Anticommuting sets for eight Pauli strings on three qubits

Each site has a spin ½ with Pauli matrices X, Y, Z, and a string is a product of these. Enclose the lowest eigenvalue E₀ of
  (a) H = −2Z₁ + 3X₁Z₂ + X₁Y₂ + 3Y₁X₃ − 3Z₁Y₃ − Z₂Z₃ − 2X₁X₂Z₃ − 2X₁Y₂Z₃
  (b) H = 2Z₁ − 2X₁Z₂ + X₁Y₂ − Y₁X₃ − 2Z₁Y₃ + 2Z₂Z₃ − 3X₁X₂Z₃ − 3X₁Y₂Z₃
  (c) H = −3Z₁ − X₁Z₂ + 2X₁Y₂ + 2Y₁X₃ + 3Z₁Y₃ + 3Z₂Z₃ + X₁X₂Z₃ − 3X₁Y₂Z₃

Bounds are rounded outwards (lower ones down, upper ones up). Percentages come from the rounded numbers as printed.

(a) Giving each term its own lowest eigenvalue, E₀ ≥ −17. These terms anticommute:
  Z₁ with X₁Z₂, X₁Y₂, Y₁X₃, X₁X₂Z₃, X₁Y₂Z₃
  X₁Z₂ with X₁Y₂, Y₁X₃, Z₁Y₃, X₁X₂Z₃, X₁Y₂Z₃
  X₁Y₂ with Y₁X₃, Z₁Y₃, Z₂Z₃, X₁X₂Z₃
  Y₁X₃ with Z₂Z₃
  Z₁Y₃ with Z₂Z₃
  Z₂Z₃ with X₁X₂Z₃, X₁Y₂Z₃
  X₁X₂Z₃ with X₁Y₂Z₃
A sum Σ aP of mutually anticommuting strings squares to Σ a², so it is at least −√(Σ a²). Splitting the terms into such groups,
  −2Z₁ + 3X₁Z₂ + X₁Y₂ + 3Y₁X₃ ≥ −√(4 + 9 + 1 + 9) = −√23
  −2X₁X₂Z₃ − 2X₁Y₂Z₃ ≥ −√(4 + 4) = −2√2
  −Z₂Z₃ − 3Z₁Y₃ ≥ −√(1 + 9) = −√10
and E₀ ≥ −2√2 − √10 − √23 ≥ −10.7866.

Putting a = ⟨P⟩ gives Σ⟨P⟩² ≤ 1 on any such set. These inequalities can be added with weights, even where the sets overlap. The weighted sets
  4 × {Z₁, X₁Z₂, X₁Y₂, Y₁X₃}
  4 × {Z₁, X₁Z₂, X₁X₂Z₃, X₁Y₂Z₃}
  1 × {X₁Z₂, X₁Y₂, Z₁Y₃}
  3 × {X₁Y₂, Z₁Y₃, Z₂Z₃}
add up to 8⟨Z₁⟩² + 9⟨X₁Z₂⟩² + 8⟨X₁Y₂⟩² + 4⟨Y₁X₃⟩² + 4⟨Z₁Y₃⟩² + 3⟨Z₂Z₃⟩² + 4⟨X₁X₂Z₃⟩² + 4⟨X₁Y₂Z₃⟩² ≤ 12. By Cauchy–Schwarz, with each squared coupling divided by its coefficient in that sum,
  ⟨H⟩² ≤ 12·(4/8 + 9/9 + 1/8 + 9/4 + 9/4 + 1/3 + 4/4 + 4/4) = 203/2,
so E₀ ≥ −√406/2 ≥ −10.0748.

For an upper bound, take the state (unnormalized, with Z = 1 on ↑):
  −5i|↑↑↑⟩ + 6|↑↑↓⟩ + (4 − 4i)|↑↓↑⟩ + (4 + 4i)|↑↓↓⟩ − 3i|↓↑↑⟩ − 5|↓↑↓⟩ + (3 − 3i)|↓↓↑⟩ + (−2 − 2i)|↓↓↓⟩ on sites 1, 2 and 3, with ⟨Z₁⟩ = 13/37, ⟨X₁Y₂⟩ = −2/37, ⟨X₁Z₂⟩ = −46/185, ⟨Y₁X₃⟩ = −166/185, ⟨Z₁Y₃⟩ = 178/185, ⟨Z₂Z₃⟩ = −1/5, ⟨X₁X₂Z₃⟩ = ⟨X₁Y₂Z₃⟩ = 118/185
This gives ⟨H⟩ = −2·(13/37) + 3·(−46/185) − 2/37 + 3·(−166/185) − 3·(178/185) + 1/5 − 2·(118/185) − 2·(118/185) = −349/37 ≤ −9.4324.

Hence −10.0748 ≤ E₀ ≤ −9.4324, a gap of 6.8% of the trial energy's depth below the spectrum's mean (at 0). Numerically (uncertified) E₀ ≈ −9.4764, so the lower bound has 93% of the slack. In the numerical ground state the sets have Σ⟨P⟩² ≈ 1.00, 0.99, 0.98, 0.96. Equality in the bound would need, among other things, ⟨Z₂Z₃⟩ ≈ 0.40, ⟨X₁Z₂⟩ ≈ −0.40 and ⟨X₁Y₂⟩ ≈ −0.15, where that state has −0.16, −0.22 and −0.13.

(b) Term by term, E₀ ≥ −16. Grouping the terms,
  2Z₁ − 2X₁Z₂ − 3X₁X₂Z₃ − 3X₁Y₂Z₃ ≥ −√(4 + 4 + 9 + 9) = −√26
  X₁Y₂ + 2Z₂Z₃ − 2Z₁Y₃ ≥ −√(1 + 4 + 4) = −3
  −Y₁X₃ ≥ −1
and E₀ ≥ −4 − √26 ≥ −9.0991.

The weighted sets
  1 × {Z₁, X₁Z₂, X₁Y₂, Y₁X₃}
  3 × {Z₁, X₁Z₂, X₁X₂Z₃, X₁Y₂Z₃}
  1 × {Z₂Z₃, X₁X₂Z₃, X₁Y₂Z₃}
  2 × {X₁Y₂, Z₁Y₃, Z₂Z₃}
add up to 4⟨Z₁⟩² + 4⟨X₁Z₂⟩² + 3⟨X₁Y₂⟩² + ⟨Y₁X₃⟩² + 2⟨Z₁Y₃⟩² + 3⟨Z₂Z₃⟩² + 4⟨X₁X₂Z₃⟩² + 4⟨X₁Y₂Z₃⟩² ≤ 7. By Cauchy–Schwarz,
  ⟨H⟩² ≤ 7·(4/4 + 4/4 + 1/3 + 1 + 4/2 + 4/3 + 9/4 + 9/4) = 469/6,
so E₀ ≥ −8.8412.

For an upper bound, take the state:
  −2i|↑↑↑⟩ + 4|↑↑↓⟩ + (−2 + 2i)|↑↓↑⟩ + (−2 − 2i)|↑↓↓⟩ + 3i|↓↑↑⟩ + 6|↓↑↓⟩ + (3 − 3i)|↓↓↑⟩ + (−2 − 2i)|↓↓↓⟩ on sites 1, 2 and 3, with ⟨Z₁⟩ = −35/107, ⟨X₁Y₂⟩ = −16/107, ⟨X₁Z₂⟩ = 44/107, ⟨Y₁X₃⟩ = 88/107, ⟨Z₁Y₃⟩ = 92/107, ⟨Z₂Z₃⟩ = −49/107, ⟨X₁X₂Z₃⟩ = ⟨X₁Y₂Z₃⟩ = 64/107
This gives ⟨H⟩ = 2·(−35/107) − 2·(44/107) − 16/107 − 88/107 − 2·(92/107) + 2·(−49/107) − 3·(64/107) − 3·(64/107) = −928/107 ≤ −8.6728.

Hence −8.8412 ≤ E₀ ≤ −8.6728, a gap of 1.9% of the trial energy's depth below the spectrum's mean (at 0). Numerically E₀ ≈ −8.7350, so the lower bound has 63% of the slack. In the ground state the sets have Σ⟨P⟩² ≈ 0.99, 0.99, 0.93, 0.98. Equality in the bound would need, among other things, ⟨Z₁⟩ ≈ −0.40, ⟨X₁X₂Z₃⟩ ≈ 0.59 and ⟨X₁Y₂⟩ ≈ −0.26, where that state has −0.35, 0.57 and −0.20.

(c) Term by term, E₀ ≥ −18. Grouping the terms,
  −3Z₁ − X₁Z₂ + X₁X₂Z₃ − 3X₁Y₂Z₃ ≥ −√(9 + 1 + 1 + 9) = −2√5
  2X₁Y₂ + 3Z₂Z₃ + 3Z₁Y₃ ≥ −√(4 + 9 + 9) = −√22
  2Y₁X₃ ≥ −2
and E₀ ≥ −2 − 2√5 − √22 ≥ −11.1626.

The weighted sets
  2 × {Z₁, X₁Z₂, X₁Y₂, Y₁X₃}
  2 × {Z₁, X₁Z₂, X₁X₂Z₃, X₁Y₂Z₃}
  1 × {Z₂Z₃, X₁X₂Z₃, X₁Y₂Z₃}
  3 × {X₁Y₂, Z₁Y₃, Z₂Z₃}
add up to 4⟨Z₁⟩² + 4⟨X₁Z₂⟩² + 5⟨X₁Y₂⟩² + 2⟨Y₁X₃⟩² + 3⟨Z₁Y₃⟩² + 4⟨Z₂Z₃⟩² + 3⟨X₁X₂Z₃⟩² + 3⟨X₁Y₂Z₃⟩² ≤ 8. By Cauchy–Schwarz,
  ⟨H⟩² ≤ 8·(9/4 + 1/4 + 4/5 + 4/2 + 9/3 + 9/4 + 1/3 + 9/3) = 1666/15,
so E₀ ≥ −10.5389.

For an upper bound, take the state:
  3i|↑↑↑⟩ + 7|↑↑↓⟩ + (4 + i)|↑↓↑⟩ + (1 − 3i)|↑↓↓⟩ − 2i|↓↑↑⟩ + 3|↓↑↓⟩ + (−2 − i)|↓↓↑⟩ + (1 − 3i)|↓↓↓⟩ on sites 1, 2 and 3, with ⟨Z₁⟩ = 57/113, ⟨X₁Y₂⟩ = −32/113, ⟨X₁Z₂⟩ = 28/113, ⟨Y₁X₃⟩ = −86/113, ⟨Z₁Y₃⟩ = −94/113, ⟨Z₂Z₃⟩ = −47/113, ⟨X₁X₂Z₃⟩ = −30/113, ⟨X₁Y₂Z₃⟩ = 88/113
This gives ⟨H⟩ = −3·(57/113) − 28/113 + 2·(−32/113) + 2·(−86/113) + 3·(−94/113) + 3·(−47/113) − 30/113 − 3·(88/113) = −1152/113 ≤ −10.1946.

Hence −10.5389 ≤ E₀ ≤ −10.1946, a gap of 3.4% of the trial energy's depth below the spectrum's mean (at 0). Numerically E₀ ≈ −10.2854, so the lower bound has 74% of the slack. In the ground state the sets have Σ⟨P⟩² ≈ 0.99, 1.00, 0.85, 0.97. Equality in the bound would need, among other things, ⟨Z₂Z₃⟩ ≈ −0.57, ⟨Z₁⟩ ≈ 0.57 and ⟨Y₁X₃⟩ ≈ −0.76, where that state has −0.50, 0.53 and −0.72.